Effective mass along ∇y from the ground state's density, in an orthorhombic lattice with space group Pca2₁

In the infinite continuum, H = −∇² + (∇²√ρ)/√ρ has ground state √ρ, where

ρ = 1 + 0.3 C₁ + 0.6 C₂ + 0.6 C₃ + 0.2 C₄
C₁ = cos y
C₂ = sin x sin y
C₃ = cos x sin y sin z
C₄ = sin 2x cos z

The coordinates are the phases of the reciprocal basis vectors, in which ∇² = ∂x² + 1.5∂y² + 2∂z². For small k along ∇y the lowest band is φ|k|². Bound φ = m/m*, which is also a mean-field condensate's superfluid fraction at this density.

Bounds are rounded outwards (lower ones down, upper ones up). Percentages come from the printed numbers.

For periodic u, the state √ρ exp(iκ(y + u)) has energy κ²J, where J = ⟨ρ|∇(y + u)|²⟩ is a mean over the cell. The best u is exact to order κ², so φ = min J/1.5. Subdividing the cell proves 0.05 ≤ ρ ≤ 1.95, so φ ≥ 0.05. By Cauchy–Schwarz, any conserved current also gives a lower bound. A uniform one gives φ ≥ 1/⟨1/ρ⟩ ≥ 0.72, and straight streamlines (Leggett) the mean of each line's harmonic mean, φ ≥ 0.78. At fixed y, ρ averages to 1 + 0.3 cos y, so the best u(y) gives the harmonic mean of that, φ ≤ 0.96.

Any u has a residual r = ∇·ρ∇(y + u), and correcting it would lower J by exactly ⟨r (−∇·ρ∇)⁻¹ r⟩. Replacing ρ there by its extremes puts the minimum between J − R/0.05 and J − R/1.95, where R = ⟨r (−∇²)⁻¹ r⟩. These 17 waves are needed, with −∇²f = tf:

wave | t | mean square
f₁ = sin y | 1.5 | 1/2
f₂ = sin x cos y | 2.5 | 1/4
f₃ = cos x cos y sin z | 4.5 | 1/8
f₄ = sin x | 1 | 1/2
f₅ = cos x sin z | 3 | 1/4
f₆ = cos x cos y cos z | 4.5 | 1/8
f₇ = sin 2y | 6 | 1/2
f₈ = sin x cos 2y | 7 | 1/4
f₉ = sin 2x sin y cos z | 7.5 | 1/8
f₁₀ = cos x cos 2y sin z | 9 | 1/8
f₁₁ = cos 2x sin 2y | 10 | 1/4
f₁₂ = sin x cos y sin 2z | 10.5 | 1/8
f₁₃ = sin 2x sin 2y sin z | 12 | 1/8
f₁₄ = cos 3x cos y cos z | 12.5 | 1/8
f₁₅ = sin 2y cos 2z | 14 | 1/4
f₁₆ = cos 2x sin 2y cos 2z | 18 | 1/8
f₁₇ = sin 3x cos y sin 2z | 18.5 | 1/8

∇y·∇C₁ = −1.5 f₁, ∇y·∇C₂ = 1.5 f₂, ∇y·∇C₃ = 1.5 f₃ and ∇y·∇C₄ = 0. So u = 0 has r = −0.45 f₁ + 0.9 f₂ + 0.9 f₃ and R = 0.45²×(1/2)/1.5 + 0.9²×(1/4)/2.5 + 0.9²×(1/8)/4.5 ≈ 0.1710, giving −1.28 ≤ φ ≤ 0.95, which gains nothing from below. Next vary u in f₁, f₂ and f₃.

−∇·(C₁∇f₁) = (3/2) f₇
−∇·(C₂∇f₁) = −(3/2) f₈
−∇·(C₃∇f₁) = −(3/2) f₁₀
−∇·(C₄∇f₁) = (3/2) f₉
−∇·(C₁∇f₂) = (1/2) f₄ + 2 f₈
−∇·(C₂∇f₂) = (3/4) f₇ − (5/4) f₁₁
−∇·(C₃∇f₂) = (5/4) f₁₃
−∇·(C₄∇f₂) = (1/4) f₆ − (9/4) f₁₄
−∇·(C₁∇f₃) = (3/2) f₅ + 3 f₁₀
−∇·(C₂∇f₃) = (7/4) f₁₃
−∇·(C₃∇f₃) = (3/8) f₇ + (5/8) f₁₁ − (7/8) f₁₅ − (9/8) f₁₆
−∇·(C₄∇f₃) = (9/8) f₁₂ + (17/8) f₁₇

With coefficients c₁, c₂ and c₃, J = 1.5 + 0.45 c₁ − 0.45 c₂ − 0.225 c₃ + 0.75 c₁² + 0.625 c₂² + 0.5625 c₃². Near its minimum, u = −0.3 f₁ + 0.36 f₂ + 0.2 f₃ has J ≈ 1.329 and
r = −0.054 f₄ − 0.09 f₅ − 0.018 f₆ − 0.072 f₇ − 0.486 f₈ + 0.09 f₉ − 0.45 f₁₀ + 0.195 f₁₁ − 0.045 f₁₂ − 0.48 f₁₃ + 0.162 f₁₄ + 0.105 f₁₅ + 0.135 f₁₆ − 0.085 f₁₇.
Then R ≈ 0.0180 (its largest parts being 47% from f₈, 16% from f₁₀ and 13% from f₁₃), so 0.64 ≤ φ ≤ 0.88. The best u has the symmetry of ∇y·∇ρ, and all such waves up to a cutoff give:

symmetrized waves in u | J/1.5 ≤ | φ ≥ | φ ≤ | width/(1 − φ) | time
7 with t ≤ 4.5 | 0.89 | 0.66 | 0.88 | 169% | 0.9 ms
17 with t ≤ 9 | 0.876 | 0.791 | 0.874 | 64% | 5 ms
38 with t ≤ 15 | 0.872 | 0.845 | 0.872 | 21% | 1 ms
88 with t ≤ 27 | 0.8702 | 0.8650 | 0.8701 | 3.9% | 2 ms
196 with t ≤ 46.5 | 0.8698 | 0.8686 | 0.8698 | 0.92% | 8 ms
433 with t ≤ 80.5 | 0.86967 | 0.86946 | 0.86966 | 0.15% | 23 ms

So 1.14987 ≤ m*/m ≤ 1.15014. Second order in ρ − 1 gives 1 − 0.1710/1.5, which is provably too high, by about 13% of 1 − φ. Along ∇x, φ lies in [0.939, 0.940], so that direction is lighter. Along ∇z, φ lies in [0.973, 0.974], so that direction is lighter.

Changing the modulation gives:

ρ | second order | certified φ
1 + 0.15 C₁ + 0.3 C₂ + 0.3 C₃ + 0.1 C₄ | 0.972 | [0.970, 0.971]
1 + 0.6 C₂ + 0.6 C₃ + 0.2 C₄ | 0.931 | [0.924, 0.925]
1 + 0.3 C₁ + 0.6 C₃ + 0.2 C₄ | 0.940 | [0.936, 0.937]
1 + 0.3 C₁ + 0.6 C₂ + 0.2 C₄ | 0.901 | [0.891, 0.892]
1 + 0.3 C₁ + 0.6 C₂ + 0.6 C₃ | 0.886 | [0.870, 0.871]